Li²⁺ in a spherical cavity with a harmonic potential: hypervirial bounds

In atomic units, H = −½∇² − 3/r + 0.125r² acts in the 3D continuum region r < 3, with ψ = 0 at r = 3. Use moments of the density to locate E, the second level with ℓ = 1, and its force on the wall at r = R = 3, meaning −∂E/∂R at fixed potential. Levels are counted within that sector.

Bounds, including intermediate ones, are rounded outwards (lower ones down, upper ones up). Gaps come from the printed numbers.

With r = 3x and e = 18E, u = r × (radial function) obeys −u″ + Qu = eu, where Q = 2/x² − 18/x + (81/4)x². Let ∫u² dx = 1 and w = u′(1)². For g(0) = 0, the commutator with g∂ + ∂g gives ⟨Dg⟩ = g(1)w, where Dg = ½g‴ + 2(e − Q)g′ − Q′g. So
  g = x: w = 2e + 18⟨1/x⟩ − 81⟨x²⟩
  g = x²: w = 4e⟨x⟩ − 4⟨1/x⟩ + 54 − (243/2)⟨x³⟩
  g = x³: w = 6e⟨x²⟩ − 5 + 90⟨x⟩ − 162⟨x⁴⟩
  g = x⁴: w = 8e⟨x³⟩ + 126⟨x²⟩ − (405/2)⟨x⁵⟩
  g = x⁵: w = 10e⟨x⁴⟩ + 14⟨x²⟩ + 162⟨x³⟩ − 243⟨x⁶⟩
  g = x⁶: w = 12e⟨x⁵⟩ + 40⟨x³⟩ + 198⟨x⁴⟩ − (567/2)⟨x⁷⟩
  g = x⁷: w = 14e⟨x⁶⟩ + 81⟨x⁴⟩ + 234⟨x⁵⟩ − 324⟨x⁸⟩
  g = x⁸: w = 16e⟨x⁷⟩ + 140⟨x⁵⟩ + 270⟨x⁶⟩ − (729/2)⟨x⁹⟩
If Dg > 0 inside and g(1) ≤ 0, the two sides have opposite signs, so no level has that e. Dg is linear in e, so checking two energies excludes all between. The windows below are placed knowing the levels, from local-energy bounds.

g = x + 3x² − 254x³ + 1497x⁴ − 3612x⁵ + 4362x⁶ − 2634x⁷ + 637x⁸ has g(1) = 0 and
  x·Dg = e(2x + 12x² − 1524x³ + 11976x⁴ − 36120x⁵ + 52344x⁶ − 36876x⁷ + 10192x⁸) + 6 + 1432x − 22860x² + 137973x³ − (822057/2)x⁴ + 691470x⁵ − (1660637/2)x⁶ + 1049706x⁷ − 1236627x⁸ + 853416x⁹ − (464373/2)x¹⁰.
At e = −3 that is 6 + 1426x − 22896x² + 142545x³ − (893913/2)x⁴ + 799830x⁵ − (1974701/2)x⁶ + 1160334x⁷ − 1267203x⁸ + 853416x⁹ − (464373/2)x¹⁰, which stays above 0.41 on 0 < x < 1, coming closest near x = 0.52.
At e = 0 that is 6 + 1432x − 22860x² + 137973x³ − (822057/2)x⁴ + 691470x⁵ − (1660637/2)x⁶ + 1049706x⁷ − 1236627x⁸ + 853416x⁹ − (464373/2)x¹⁰, which stays above 2.9 on 0 < x < 1, coming closest near x = 0.20.
This excludes −3 ≤ e ≤ 0.

g = 2x + 9x² − 392x³ + 2172x⁴ − 5072x⁵ + 5944x⁶ − 3472x⁷ + 809x⁸ has g(1) = 0 and
  x·Dg = e(4x + 36x² − 2352x³ + 17376x⁴ − 50720x⁵ + 71328x⁶ − 48608x⁷ + 12944x⁸) + 2446x − 35280x² + 202502x³ − (1169995/2)x⁴ + 959184x⁵ − 1139018x⁶ + 1450926x⁷ − 1685124x⁸ + 1124928x⁹ − (589761/2)x¹⁰.
At e = 6 that is 2470x − 35064x² + 188390x³ − (961483/2)x⁴ + 654864x⁵ − 711050x⁶ + 1159278x⁷ − 1607460x⁸ + 1124928x⁹ − (589761/2)x¹⁰, which stays above 1.7x on 0 < x < 1, coming closest near x = 0.59.
At e = 9 that is 2482x − 34956x² + 181334x³ − (857227/2)x⁴ + 502704x⁵ − 497066x⁶ + 1013454x⁷ − 1568628x⁸ + 1124928x⁹ − (589761/2)x¹⁰, which stays above 0.07x on 0 < x < 1, coming closest near x = 0.62.
This excludes 6 ≤ e ≤ 9.

Local-energy bounds show that the second level is the only one between e = 9 and 49, with the next Δ ≈ 53.9 higher. For each degree of g, linear programs extend chains of excluded windows inwards from those two values until the steps become small, each aimed part of the way to the known level and checked exactly. On what is left, any g with g(1) = 1 puts w between the extremes of Dg.
degree | new windows | e ≥ | e ≤ | gap/Δ | w ≥ | w ≤ | seconds
4 | 0 | 9 | 49 | 0.74 | – | – | 0.05
6 | 0 | 9 | 49 | 0.74 | – | – | 0.06
8 | 1 | 9 | 49 | 0.74 | – | – | 0.1
10 | 5 | 19 | 49 | 0.56 | – | – | 0.2
12 | 16 | 21.5 | 23.5 | 0.037 | 59.9 | 64.0 | 0.6
14 | 14 | 22.250 | 22.321 | 0.0013 | 61.43 | 61.58 | 0.6
16 | 12 | 22.273 | 22.307 | 6.3e-4 | 61.482 | 61.549 | 0.7
The best of these give 1.2373 ≤ E ≤ 1.2393, and the force w/(2R³) = w/54 lies between 1.1385 and 1.1398.

The eigenfunction has e ≈ 22.28, ⟨1/x⟩ ≈ 2.557, ⟨x⟩ ≈ 0.5479 and ⟨x²⟩ ≈ 0.3592 (uncertified), so the first relation reads w ≈ 44.56 + 46.03 − 29.10 ≈ 61.5.